Temple's bound with a proved gap for a 12-site piece of the triangular lattice in the Hubbard model

The sites, with one orbital each, lie on a triangular grid:

 1   2
   3   4   5   6   7
         8   9      10
              11  12

The 17 nearest-neighbour bonds are 1–2–…–7, 8–9, 11–12, 1–3, 2–4, 4–8, 5–8, 5–9, 6–9, 7–10, 9–11 and 10–12. The Hamiltonian is H = −t Σ hᵢⱼ + U Σ nᵢ↑nᵢ↓, where hᵢⱼ = Σσ (c†ᵢσ cⱼσ + h.c.) hops along a bond. Here t = 1 and U = 6, so energies are in units of t.

With four electrons and total spin 1, this finite lattice model has 2,145 multiplets, with energies E₀ ≤ E₁ ≤ …. We bound E₀ from both sides, using only products of the Hamiltonian with vectors.

Bounds are rounded outwards: lower ones (including Temple's ρ) down, and upper ones (the mean energies) up. Differences and percentages come from the printed numbers.

Temple's inequality says that a state with mean energy m and variance σ² gives E₀ ≥ m − σ²/(ρ − m), provided that m < ρ ≤ E₁. It follows from ⟨(H − E₀)(H − ρ)⟩ ≥ 0. A Ritz value for E₁ is an upper bound, so it can't serve as ρ. But the repulsion is positive, so no level Eⱼ falls as U grows, and at U = 0 all are known. The one-electron levels are −3.2560, −2.3973, −1.6119, −1.0391, −0.5610, 0.4549, 0.6660, 1, 1.2000, 1.4023, 1.9648 and 2.1774. Listing their occupations from the lowest up, the free triplets begin:

level | occupations | energy
E₀ | 211 | −10.5212
E₁ | 2101 | −9.9484
E₂ | 121 | −9.6625
E₃ | 21001 | −9.4703
E₄ | 2011 | −9.1630
E₅ | 1201 | −9.0897

The free E₁ gives ρ = −9.949, but at U = 6 the best trial state has m = −9.626388, which is above it. So start from E₄ ≥ −9.164 and raise U in steps, with the start and the steps planned from the numerical low spectrum up to the final U. Eⱼ ≥ x means that at most j levels lie below x, so finding i of them in a window under x leaves at most j − i below the window, there and at all larger U. Residuals verify each value to 10⁻⁴ (0.05 s in all, without the planning).

U | known | eigenvalues found below that | conclusion
1.05 | E₄ ≥ −9.164 | −9.1682 | E₃ ≥ −9.169
2.5 | E₃ ≥ −9.169 | −9.1794 | E₂ ≥ −9.180
4.7 | E₂ ≥ −9.180 | −9.1854 | E₁ ≥ −9.186

So ρ = −9.186 is valid at U = 6, whereas such a chain from E₂ or E₃ is estimated to end near −9.67 or −9.49. The trial states are Lanczos vectors grown from the free ground triplet, which has Σ⟨nᵢ↑nᵢ↓⟩ = 0.00530 + 2×0.02039 + 0.04612 + 0.06572 + 0.01595 + 0.00219 + 0.03537 + 0.04385 + 0.00087 + 0.00265 + 0.00101 = 0.25981, and so m ≈ −10.5212 + 6×0.25981. The tridiagonal matrix begins with −8.96, 1.75, −3.04, −0.70, −1.66 on its diagonal and 2.63, 2.03, 3.68, 3.93 beside it. Lehmann's bound is Temple's for the vector of the same Krylov space that makes it highest. Widths are shares of the 0.664 that m gains in all.

Lanczos steps | m ≥ E₀ | σ² | ρ − m | Temple | width | Lehmann | width
0 | −8.962 | 6.92 | −0.224 | no bound | – | no bound | –
1 | −9.573 | 0.210 | 0.387 | −10.12 | 82% | −10.11 | 81%
2 | −9.6074 | 0.0728 | 0.4214 | −9.79 | 28% | −9.74 | 20%
3 | −9.618 | 0.0245 | 0.432 | −9.675 | 8.6% | −9.656 | 5.7%
4 | −9.6224 | 0.0125 | 0.4364 | −9.652 | 4.5% | −9.638 | 2.3%
6 | −9.6254 | 0.00296 | 0.4394 | −9.6322 | 1.0% | −9.6286 | 0.48%
8 | −9.62615 | 0.000889 | 0.44015 | −9.6282 | 0.31% | −9.62695 | 0.12%
10 | −9.62632 | 0.000244 | 0.44032 | −9.62688 | 0.084% | −9.62654 | 0.033%
12 | −9.626375 | 0.000061 | 0.440375 | −9.62652 | 0.022% | −9.626430 | 0.0083%
15 | −9.626388 | 0.0000075 | 0.440388 | −9.626406 | 0.0027% | −9.626396 | 0.0012%

Taking E₀ ≈ −9.626388, after two steps the upper bound is off by 0.0190 and Temple's by 0.16. The inequality allows the admixed states to sit at ρ, 0.440 above E₀, while their typical excitation energy σ²/(m − E₀) is 0.0728/0.0190 ≈ 3.8. The numerical E₁ ≈ −9.078 in place of ρ would narrow Temple's last bracket by a factor of 1.25. Temple's last bound is −9.626406, and Lehmann's best gives −9.626396 ≤ E₀ ≤ −9.626388. This triplet is nondegenerate, with the next at least 0.440388 higher.